Ground-state conditions that use the Hamiltonian: 6 electrons in 6 orbitals of the molecule NC=CO with its C2–C3 bond stretched to 2.70 Å

The molecule C₂H₅NO (SMILES NC=CO, with its heavy atoms numbered from the left), with its C2–C3 bond stretched from 1.33 to 2.70 Å. Bond lengths in Å: N–C2 1.40; C2–H7 1.08. We keep 6 electrons in 6 atom-centred combinations of RHF/6-31G* orbitals, and freeze the other 26. They are 1 = sp(C2→H7), 2 = s(H7), 3 = p(N), 4 = p(C2), 5 = sp(C2), 6 = p(C3).

H = Σ h_pq E_pq + ½ Σ (pq|rs)(E_pq E_rs − δ_qr E_ps), where E_pq = a_p†a_q + b_p†b_q, and a and b annihilate up and down electrons. Our bounds are for this finite model, defined by these rounded integrals, with h_pq = h_qp, (pq|rs) = (qp|rs) = (rs|pq) and all others zero. Repulsion integrals under 3 were replaced by their mean field. All energies are in millihartree.
h11 = −2731, h22 = −2066, h33 = −2200, h44 = −2476, h55 = −2521, h66 = −1017, h12 = −424, h13 = −19, h14 = −5, h15 = −112, h16 = −10, h23 = −18, h24 = 4, h25 = −85, h26 = 13, h34 = −96, h35 = −46, h36 = −5, h45 = −15, h46 = −2, h56 = 109
(11|11) = 825, (11|22) = 505, (11|33) = 315, (11|44) = 605, (11|55) = 546, (11|66) = 205, (22|22) = 812, (22|33) = 233, (22|44) = 371, (22|55) = 336, (22|66) = 165, (33|33) = 702, (33|44) = 328, (33|55) = 284, (33|66) = 151, (44|44) = 605, (44|55) = 536, (44|66) = 217, (55|55) = 654, (55|66) = 270, (66|66) = 634
(12|12) = 15, (14|14) = 64, (15|15) = 43, (24|24) = 4, (25|25) = 10, (34|34) = 6, (45|45) = 67, (56|56) = 6
(11|12) = 11, (11|13) = 12, (11|14) = 4, (11|15) = 35, (11|16) = −6, (11|34) = −12, (11|45) = −8, (11|56) = 7, (22|12) = 27, (22|13) = 7, (22|15) = 28, (22|16) = −4, (22|24) = −6, (22|25) = −44, (22|26) = 5, (22|34) = −5, (22|45) = −8, (33|12) = −5, (33|15) = −20, (33|23) = −3, (33|25) = 6, (33|34) = −6, (33|45) = 6, (44|12) = −9, (44|13) = 4, (44|14) = 11, (44|15) = 13, (44|16) = −4, (44|23) = 3, (44|24) = 5, (44|25) = 14, (44|34) = −6, (44|35) = 4, (44|45) = 17, (44|56) = 4, (55|12) = −19, (55|14) = −15, (55|15) = 8, (55|23) = 3, (55|24) = 6, (55|25) = 30, (55|34) = −13, (55|35) = 6, (66|12) = −4, (66|14) = −4, (66|15) = −3, (66|25) = 11, (66|34) = −5, (66|56) = 14
(12|15) = 6, (12|25) = −5, (12|45) = −3, (13|14) = −4, (13|45) = −5, (14|15) = −4, (14|34) = 4, (14|35) = −5, (14|45) = 32, (15|25) = −8, (15|34) = −5, (15|45) = −8, (24|45) = 5, (25|45) = 3, (34|45) = 5, (35|45) = −6

We want to raise a lower bound on the energy E of the lowest singlet by using that it is an eigenstate, and not just any state. The variational 2-RDM (two-electron reduced density matrix) lower bound, or bootstrap, is a semidefinite program. Its unknowns are the one- and two-body moments (expectation values), and it minimizes ⟨H⟩ under conditions that the true state meets. The moments that it finds, the minimizer, need not be those of any state. They can be taken real, and averaged over spin rotations. They obey the sum rules ⟨N⟩ = 6, ⟨E_pq N⟩ = 6⟨E_pq⟩ and ⟨S²⟩ = 0, with ⟨b_p†a_q S₊⟩ = 0 since S₊ = Σ a_p†b_p annihilates a singlet. The usual conditions are ⟨O†O⟩ ≥ 0 for every O that removes two electrons (the P condition), adds two (Q) or moves one (G), and each splits into a singlet and a triplet block by the spin of O. We first tried the removal, attachment and spin-flip conditions below on top of P, Q and G, with thresholds just under the exact ones, but together they closed under 1% of the gap. So, to give them more to do, we start with P and Q alone. At each step we try further conditions, going on to larger ones, up to a limit, if none gains much. We shortlist them by their results, and from that list keep the cheapest that gains at least nine tenths as much as the best.

For orbital 1, say, α1 = a1†a1, β1 = b1†b1, α1′ = 1 − α1, n1 = E11, m1 = 2 − n1, q1 = n1 − 1, S1 is its spin, and z1 and s1 project on zero and single occupation. A configuration lists the number of electrons in each orbital. The upper bound comes from a trial state, here the lowest singlet eigenvector, at −9390.739. Its main configurations, with their weights rounded down, are 112020 31.0%, 111120 15.4%, 202020 14.2%, 022020 8.2%, 201120 6.0%, 112011 5.6%. Numbers are computed in floating point unless they are called proved. Proved bounds are rounded outwards. Unproved energies and gains can be off by 1 in their last digit, as we round them so that they add up. Working uses the printed numbers, an expectation value given without working uses the unrounded moments, and a 0 may be a small number rounded.

If O takes the state into sectors whose energies are all at least E + Δ, then ⟨O†[H, O]⟩ ≥ Δ⟨O†O⟩. With O a combination of single annihilators (removal) or creators (attachment), this is a matrix condition on the two-body moments, as in the extended Koopmans theorem. For spin flips, O is a combination of the a_p†b_q, and we add the same inequality for O†, which cancels the three-body terms.

We need proved thresholds Δ. The trial state proves E ≤ −9390.738, and P, Q and G prove these bounds on the neighbouring sectors, all rounded outwards.
Removing an electron gives a doublet, at least −9031.117. So removal energies are at least −9031.117 − (−9390.738) ≥ 359.
Adding an electron gives a doublet, at least −9274.383. So attachment energies are at least −9274.383 − (−9390.738) ≥ 116.
Flipping a spin gives a triplet, at least −9268.572. So spin-flip energies are at least −9268.572 − (−9390.738) ≥ 122.

Step 1. P and Q give −9462.699, which leaves a gap of 71.960. We show a few of the moments, rounded, in units of 10⁻³. We mostly pick ones that differ a lot from the trial state's, or that a test below depends on.
moment | meaning | trial state | minimizer
n6 | electrons in p(C3) | 189 | 354
z3 | p(N) empty | 10 | 9
m3m5 | holes in p(N) times holes in sp(C2) | 82 | 473
n4n6 | electrons in p(C2) times electrons in p(C3) | 84 | 470
q1m3 | excess electrons in sp(C2→H7) times holes in p(N) | 23 | −223
E43 | an electron from p(N) to p(C2) | 739 | 781
E65 | an electron from sp(C2) to p(C3) | −562 | −658
Against the trial state, the minimizer changes the terms of H that move no electrons by −68.00. Among the others, it saves most on moving an electron from sp(C2) to p(C3) (−27.90).

The largest Δ at which each condition holds in the trial state is 377 for removal, 154 for attachment and 133 for spin flips, and in the minimizer 165, −90 and 61. That leaves out the eigenvectors of the right-hand side's matrix with eigenvalues under 0.0001.

At each step we search separately for broken removal, attachment and spin-flip inequalities, and reserve up to two numbered tests for them in this step, and up to one in each later step, even if other kinds of test promise more. To find the other numbered tests, we scan thousands of simple inequalities at the minimizer, and pick a few that it breaks, favouring short ones with a large estimated gain.

(1) This tests the energy of removing an electron from p(C3), with O = b6. We write out the commutator's largest terms, with the moments as plain numbers, and add the others last.
⟨O†[H, O]⟩ = ⟨−108.5 n4n6 + 133.5 m5n6 − 58 E65 + 75.5 m3n6 − 94.5 n6 − 102.5 q1n6 − 82.5 q2n6 + …⟩ = −108.5(0.4697) + 133.5(0.3817) − 58(−0.6578) + 75.5(0.4526) − 94.5(0.3536) − 102.5(0.2926) − 82.5(−0.2852) + 2.91 ≈ 35.35
⟨O†O⟩ = ⟨½ n6⟩ = 0.1768
With Δ = 359, ⟨O†[H, O]⟩ − Δ⟨O†O⟩ = 35.35 − 359(0.1768) ≈ −28.12, which is impossible. The trial state gives 3.24.

(2) This tests the energy of adding an electron to p(N), with O = a3†.
⟨O†[H, O]⟩ = ⟨−191 m3 + 162.5 m3n4 − 142 m3m5 + 69.5 E43 + 157.5 q1m3 + 75.5 m3n6 + 116.5 q2m3 + …⟩ = −191(0.5017) + 162.5(0.5236) − 142(0.4732) + 69.5(0.7808) + 157.5(−0.223) + 75.5(0.4526) + 116.5(0.2401) + (−11.38) ≈ −8.03
⟨O†O⟩ = ⟨½ m3⟩ = 0.2508
With Δ = 116, ⟨O†[H, O]⟩ − Δ⟨O†O⟩ = −8.03 − 116(0.2508) ≈ −37.12, which is impossible. The trial state gives 7.13. Mixing in 37.12/44.25 ≈ 84% of the trial state would repair it, so alone it can close at most that much of the gap.

(3) An orbital that is empty or doubly occupied acts as a spin ½ (Anderson's pseudospin), which adding a pair flips. W = ¼[(n3 − 1)(n5 − 1) − (E35² + E53²)] is a product of the pseudospins of p(N) and sp(C2). It is ¼ or −¾ if neither is singly occupied, and otherwise 0. So W ≤ ¼(1 − s3).
⟨¼(1 − s3) − W⟩ = ⟨¼ m5 + ½ z3 − ¼ m3m5 + ½ E53²⟩ = ¼(360) + ½(9) − ¼(473) + ½(−11) = −29.25, which is impossible. The trial state gives 27.2.

Erdahl's T1 condition is ⟨O†O + OO†⟩ ≥ 0 for any sum O of products of three annihilators. The three-body terms cancel. T2 is like T1, but for products of a creator followed by two annihilators. Three sets in braces give the orbitals for each of O's three factors. Doublet or quartet limits O to that spin. We can ask that a few orbitals have a positive reduced density matrix, with only the electron numbers and spins that the other orbitals can complete. Its higher moments are new unknowns, shared with any other condition on those orbitals.
A condition's cost is its number of Lagrange multipliers: one for an equation or inequality, and r(r + 1)/2 for each spin block with r rows, which makes 2034 for P, Q and G. Its least eigenvalue is that of its matrix at the current minimizer, in the moments' units, with a row for each distinct product of operators. Its gain is the rise in the bound when we add it and solve again. A density matrix has a row for each allowed state. Higher moments are chosen to make the least eigenvalue as large as possible, even where kept conditions share them.
To search for good orbitals for a type of condition, we estimate the gains of many choices, solve with up to three of the most promising, and list the best. Other candidates may just take the orbitals of a numbered test. In all we solve with 15 conditions, and list 11.
condition | cost | least eigenvalue | gain
(2) alone | 1 | – | 20.394
(1) alone | 1 | – | 21.686
density matrix of {3,5} | 15 | −16 | 3.754
removal energies ≥ 359 | 21 | – | 23.167
attachment energies ≥ 116 | 21 | – | 21.360
(3) for every choice of orbitals | 30 | – | 3.398
T1 on {6}{1,2}{3,4} | 46 | −73 | 25.571
quartet T2 on {1,2}†{2,5,6}{3,5,6} | 78 | −90 | 25.585
singlet G | 666 | −496 | 64.177
triplet G | 666 | −36 | 8.802
spin-flip energies ≥ 122 | 666 | – | 0.930
We keep singlet G, and the gap falls to 7.783.

Step 2. The unit is now 10⁻⁴.
moment | meaning | trial state | minimizer
n6 | electrons in p(C3) | 1888 | 2041
S1·S2 | spin correlation of sp(C2→H7) and s(H7) | −4311 | −4456
S1·S4 | spin correlation of sp(C2→H7) and p(C2) | 70 | 249
S2·S3 | spin correlation of s(H7) and p(N) | 71 | 227
E65 | an electron from sp(C2) to p(C3) | −5623 | −5723

(4) This tests the energy of removing an electron from sp(C2) and p(C3), with O = b5 + 7 b6.
⟨O†[H, O]⟩ = ⟨6699.5 m5n6 − 5352.5 n6 − 1220 E65 − 2735.5 E65n4 − 5330.5 n4n6 + 3699.5 m3n6 − 368.5 + …⟩ = 6699.5(0.2052) − 5352.5(0.2041) − 1220(−0.5723) − 2735.5(−0.2301) − 5330.5(0.1011) + 3699.5(0.1031) − 368.5 + (−430.59) ≈ 653.35
⟨O†O⟩ = ⟨1 − ½ m5 + (49/2) n6 + 7 E65⟩ = 1.8888
With Δ = 359, ⟨O†[H, O]⟩ − Δ⟨O†O⟩ = 653.35 − 359(1.8888) ≈ −24.73, which is impossible. The trial state gives 37.95. So alone it can close at most 24.73/62.68 ≈ 39% of the gap.

(5) X = α1 + α2 + α6 − β1 − β2 takes integer values, so X(X − 1) ≥ 0.
⟨½X(X − 1)⟩ = ⟨β1 + β2 − α1β1 + α1α2 − β1α2 − α1β2 + β1β2 + α1α6 − β1α6 − α2β2 + α2α6 − β2α6⟩ = 5515 + 4466 − 2562 + 4 − 2974 − 2974 + 4 + 558 − 639 − 1499 + 444 − 397 = −54, which is impossible. The trial state gives 12.9. So alone it can close at most 54/66.9 ≈ 81% of the gap.

The stability condition is ⟨[O†, [H, O]]⟩ ≥ 0 for every combination O of the E_pq, which keeps N and S and so can't lower the energy.
We solve with 13 conditions, and list 10.
condition | cost | least eigenvalue | gain
(5) alone | 1 | – | 0.372
(4) alone | 1 | – | 0.034
removal energies ≥ 359 | 21 | – | 0.038
attachment energies ≥ 116 | 21 | – | 0.000
(5) for every choice of orbitals | 60 | – | 0.374
T1 on {1}{1,3,4}{2,5,6} | 141 | −67 | 1.657
quartet T2 on {1,2,4}†{1,3,4}{2,3,4} | 171 | −68 | 1.590
stability condition | 666 | – | 0.000
spin-flip energies ≥ 122 | 666 | – | 0.040
triplet G | 666 | −141 | 3.363
The last addition has cut the gain of removal energies ≥ 359 from 23.167 to 0.038. We keep triplet G, and the gap falls to 4.420.

Step 3.
moment | meaning | trial state | minimizer
S1·S2 | spin correlation of sp(C2→H7) and s(H7) | −4311 | −4374
S1·S4 | spin correlation of sp(C2→H7) and p(C2) | 70 | 142
S2·S4 | spin correlation of s(H7) and p(C2) | −77 | −139
E65 | an electron from sp(C2) to p(C3) | −5623 | −5693
E41E45 | electrons from sp(C2→H7) to p(C2) and from sp(C2) to p(C2) | −179 | −397

(6) This tests the amplitude for moving an electron from s(H7) to p(C3) with the T2 operators u = b1†a1a2, v = b1†a1a6 and w = b4†a2a4, writing (u,v) for ⟨u†v + vu†⟩.
(u,u) = ⟨α1β1′α2 + α1′β1α2′⟩ = ⟨β1 − α1β1 + α1α2 − β1α2⟩ = 5512 − 2584 + 4 − 2920 = 12
(v,v) = ⟨α1β1′α6 + α1′β1α6′⟩ = ⟨β1 − α1β1 + α1α6 − β1α6⟩ = 5512 − 2584 + 567 − 595 = 2900
(w,w) = ⟨α2α4β4′ + α2′α4′β4⟩ = ⟨β4 + α2α4 − α2β4 − α4β4⟩ = 1907 + 842 − 935 − 177 = 1637
(u,v) = ⟨a6†a2α1 − a6†a2β1⟩ = −36 − 154 = −190
(u,w) = ⟨a1†b4†b1a4⟩ = −95
(v,w) = 0
For O = 16u + v + w, (O,O) = 256(12) + 2900 + 1637 + 32(−190) + 32(−95) + 2(0) = −1511, which is impossible. The trial state gives 1553. So alone it can close at most 1511/3064 ≈ 49% of the gap.

We solve with 11 conditions, and list 8.
condition | cost | least eigenvalue | gain
(6) alone | 1 | – | 0.183
removal energies ≥ 359 | 21 | – | 0.010
attachment energies ≥ 116 | 21 | – | 0.000
T1 on {1,2}{2,5}{1,4,5} | 130 | −23 | 1.003
T1 on {1}{1,3,4}{2,5,6} | 141 | −22 | 0.424
quartet T2 on {1,2,5}†{1,5,6}{2,5,6} | 171 | −19 | 0.751
T2 on {1,4}†{1,4}{2,6} | 172 | −6.0 | 0.226
spin-flip energies ≥ 122 | 666 | – | 0.000
We keep T1 on {1,2}{2,5}{1,4,5}, and the gap falls to 3.417.

Step 4.
moment | meaning | trial state | minimizer
S1·S4 | spin correlation of sp(C2→H7) and p(C2) | 70 | 121
S2·S3 | spin correlation of s(H7) and p(N) | 71 | 123
S2·S4 | spin correlation of s(H7) and p(C2) | −77 | −130
E65 | an electron from sp(C2) to p(C3) | −5623 | −5693
E41E45 | electrons from sp(C2→H7) to p(C2) and from sp(C2) to p(C2) | −179 | −357
Against the trial state, the minimizer changes the terms of H that move no electrons by −0.53. Among the others, it saves most on moving an electron from sp(C2) to p(C3) (−1.65), then two electrons from sp(C2→H7) and sp(C2) to p(C2) (−1.14), then an electron from sp(C2) to sp(C2→H7) (−0.62).

T2′ extends T2 by letting each of its two squares add its own single annihilators, on any of the same orbitals, to O. Braces limit O to some orbitals.
We solve with 19 conditions, and list 10.
condition | cost | least eigenvalue | gain
removal energies ≥ 359 | 21 | – | 0.001
attachment energies ≥ 116 | 21 | – | 0.000
T1 on {1}{3}{1,2,5,6} | 34 | −14 | 0.126
quartet T2 on {3,4,6}†{4,6}{5,6} | 45 | −9.5 | 0.053
quartet T2 on {1,2,5}†{1,5,6}{2,5,6} | 171 | −13 | 0.370
T1 on {1,2,5,6} | 220 | −13 | 0.360
quartet T2 on {1,2,4,5}†{1,3,4}{2,3,4} | 300 | −16 | 0.437
density matrices of {1,2,3}, {1,2,5} and {1,2,6} | 315 | −1.4 | 1.007
T2′ on {1,2,4}†{1}{2,4,6} | 396 | −4.7 | 0.133
spin-flip energies ≥ 122 | 666 | – | 0.000
We keep the density matrices of {1,2,3}, {1,2,5} and {1,2,6}, and the gap falls to 2.410.

Step 5.
moment | meaning | trial state | minimizer
S1·S3 | spin correlation of sp(C2→H7) and p(N) | −74 | −113
S1·S4 | spin correlation of sp(C2→H7) and p(C2) | 70 | 113
S2·S4 | spin correlation of s(H7) and p(C2) | −77 | −125
E41 | an electron from sp(C2→H7) to p(C2) | 39 | 155
E65 | an electron from sp(C2) to p(C3) | −5623 | −5684

We solve with 24 conditions, and list 12.
condition | cost | least eigenvalue | gain
removal energies ≥ 359 | 21 | – | 0.000
attachment energies ≥ 116 | 21 | – | 0.000
quartet T2 on {1,3,4,5}†{3,5,6}{4,5,6} | 300 | −15 | 0.189
T1 on {2,4}{3,4}{1,2,4,5,6} | 433 | −16 | 0.389
T2′ on {3,4,5} | 606 | −9.8 | 0.031
spin-flip energies ≥ 122 | 666 | – | 0.000
T1 on {1,2,3,4,5} | 875 | −22 | 0.693
T1 on {2,4}{1,3,5,6}{2,3,4,6} | 925 | −19 | 0.716
T2′ on {3,4}†{1,4}{1,2,4,5,6} | 1095 | −12 | 0.174
quartet T2 on {1,3,4,5}†{1,3,4,5,6}{2,3,4,5,6} | 1830 | −25 | 1.462
T2 on {3,4,5,6} | 2380 | −21 | 0.185
all of T1 | 2695 | −27 | 1.722
We keep all of T1, and the gap falls to 0.688.

How much does the threshold matter? The least removal energy, from the sectors' lowest eigenvalues, is 367.4. We impose the removal condition with several thresholds, valid or not.
Δ | bound at the start | with our other additions
159 | −9462.699 | −9391.427
359 | −9439.532 | −9391.427
382 | −9435.051 | −9391.410
397 | −9431.490 | −9391.238
477 | over 100 above the trial state | over 100 above the trial state
From Δ = 477 on, a result lies above the trial state's −9390.739. So a threshold that is only guessed can give a false bound.

Our five additions cost 4472. Leaving out each addition in turn would lose 3.726, 0.182, 0.000, 0.126 and 1.722. So T1 on {1,2}{2,5}{1,4,5} could now be dropped. For comparison, P, Q and G leave 4.420 alone, or 0.040 with all of T2′.

For the conditions that we kept, the Lagrange multipliers write H as a constant plus terms with nonnegative expectation values (a sum-of-squares certificate, too long to print). Rounding them and the trial state, checking in exact arithmetic and rounding the result outwards proves −9391.427 ≤ E ≤ −9390.738.
Evaluating the certificate in the trial state shows where the remaining gap is, rounded so as to add up: 0.046 in P, 0.058 in Q, 0.133 in singlet G, 0.013 in triplet G, 0.142 in the density matrices of {1,2,3}, {1,2,5} and {1,2,6} and 0.296 in all of T1. The other condition has under 0.001.